A one-dimensional cluster A₂B₂ with contact forces

The real line holds two bosons A of mass 3 and two bosons B of mass 5. H = Σpᵢ²/2mᵢ + Σgᵢⱼδ(xᵢ − xⱼ) over six pairs (ħ = 1), where g(AA) = 1, g(AB) = −4 and g(BB) = 2. Is A₂B₂ stable, and where is the bottom E of its spectrum?

Decimal bounds, including those on the margin of stability, are rounded outwards (lower ones down, upper ones up). Percentages come from the printed bounds.

A pair of reduced mass μ has the cusp exp(−κ|x|), with κ = −μg: κ(AA) = −1 × 3/2 = −3/2, κ(AB) = 4 × 15/8 = 15/2 and κ(BB) = −2 × 5/2 = −5. So AB is bound at −½ × 15/2 × 4 = −15.

Hall–Post: the internal kinetic energy is the sum of the pairs' relative ones with weights (mᵢ + mⱼ)/16, and each weight divides that pair's energy. Dropping the AA and BB repulsion leaves E ≥ −4 × 15/(1/2) = −120.

Barta: E is at least the least Hψ/ψ of any positive ψ. The product ψ of the six cusps cancels every δ, and decays in each gap at the rate a = Σκ of the pairs spanning it. With vᵢ = −∂ᵢ ln ψ/mᵢ, the four orderings up to reflection have
ordering | a | v | Hψ/ψ = −Σ½mv² | probability
AABB | 27/2, 30, 10 | −9/2, −11/2, 4, 2 | −243/8 − 363/8 − 40 − 10 = −503/4 | 306/2515
ABAB | 27/2, 17/2, 10 | −9/2, 1, −1/2, 2 | −243/8 − 5/2 − 3/8 − 10 = −173/4 | 216/503
ABBA | 27/2, 17/2, 27/2 | −9/2, 1, −1, 9/2 | −243/8 − 5/2 − 5/2 − 243/8 = −263/4 | 80/503
BAAB | 10, 17/2, 10 | −2, 1/2, −1/2, 2 | −10 − 3/8 − 3/8 − 10 = −83/4 | 729/2515
The least value, in AABB, proves E ≥ −503/4 = −125.7500. The probabilities go as 1/Πa, halved for ABBA and BAAB with no separate mirror image, and averaging gives E ≤ −101293/2012 ≤ −50.3444.

The v need not be a gradient. Squaring ∂ᵢ + mᵢvᵢ proves E ≥ −max Σ½mv² whenever the separation speeds of two neighbours, before and after their exchange, add up to at least −2g: −2 for AA, 8 for AB and −4 for BB. The optimum rounds to this, with v reversed and negated in mirror images.
ordering | v | Σ½mv²
AABB | −2.86, −3.86, 3.02, 1.02 | 60.0208
ABAB | −4.71, −0.65, 0.47, 3.19 | 60.104
ABBA | −4.28, 1, −1, 4.28 | 59.9552
BAAB | −3.44, 0.5, −0.5, 3.44 | 59.918
In ABAB, for instance, AB has 4.06 + 3.94 = 8 with BAAB, BA has 1.12 + 6.88 = 8 with AABB and AB has 2.72 + 5.28 = 8 with ABBA. Hence E ≥ −60.104.

For an upper bound, let the rate in a gap depend freely on the two groups that it separates: a = 13.1 for A–AB₂, 13.2 for B–A₂B, 26.5 for A₂–B₂ and 12.6 for AB–AB.
ordering | probability | v | Σ½mv² | contacts Σga
AABB | 0.1921 | −131/30, −67/15, 2.66, 2.64 | 93.64 | 13.1 − 106 + 26.4 = −66.5
ABAB | 0.4040 | −131/30, 0.1, −0.2, 2.64 | 46.11 | −52.4 − 50.4 − 52.8 = −155.6
ABBA | 0.2035 | −131/30, 0.1, −0.1, 131/30 | 57.25 | −52.4 + 25.2 − 52.4 = −79.6
BAAB | 0.2004 | −2.64, 0.2, −0.2, 2.64 | 34.97 | −52.8 + 12.6 − 52.8 = −93
The unrounded entries give E ≤ −55.1965, and sums of 3, 8 and 24 such functions, with identical particles told apart and then symmetrized, give −55.8937, −56.5388 and −56.7083 (0.83 s).

Against E ≤ −56.7083, relative gaps are 112% for Hall–Post, 122% for Barta and 5.8% for the unrounded v, whose bound is −60.0209 (7 ms). Dropping the AA repulsion lowers that to −65.307. Dropping the BB repulsion lowers that to −69.748. Uncertified, the optimum's multipliers (and the trial state) give probability 0.346 (0.408) to ABAB, 0.298 (0.227) to AABB and 0.215 (0.194) to ABBA, the trial state's three likeliest orderings, while ⟨δ⟩ is 4.78 (5.01) for AA, 8.20 (7.99) for AB and 3.20 (4.66) for BB.

The same bound on the fragments gives thresholds of −30 for AB + AB, at least −29.2275 for A + AB₂, at least −27.8150 for B + A₂B and 0 for A₂ + B₂. So A₂B₂ is stable, by at least 26.7083 and at most 30.0209, against AB + AB.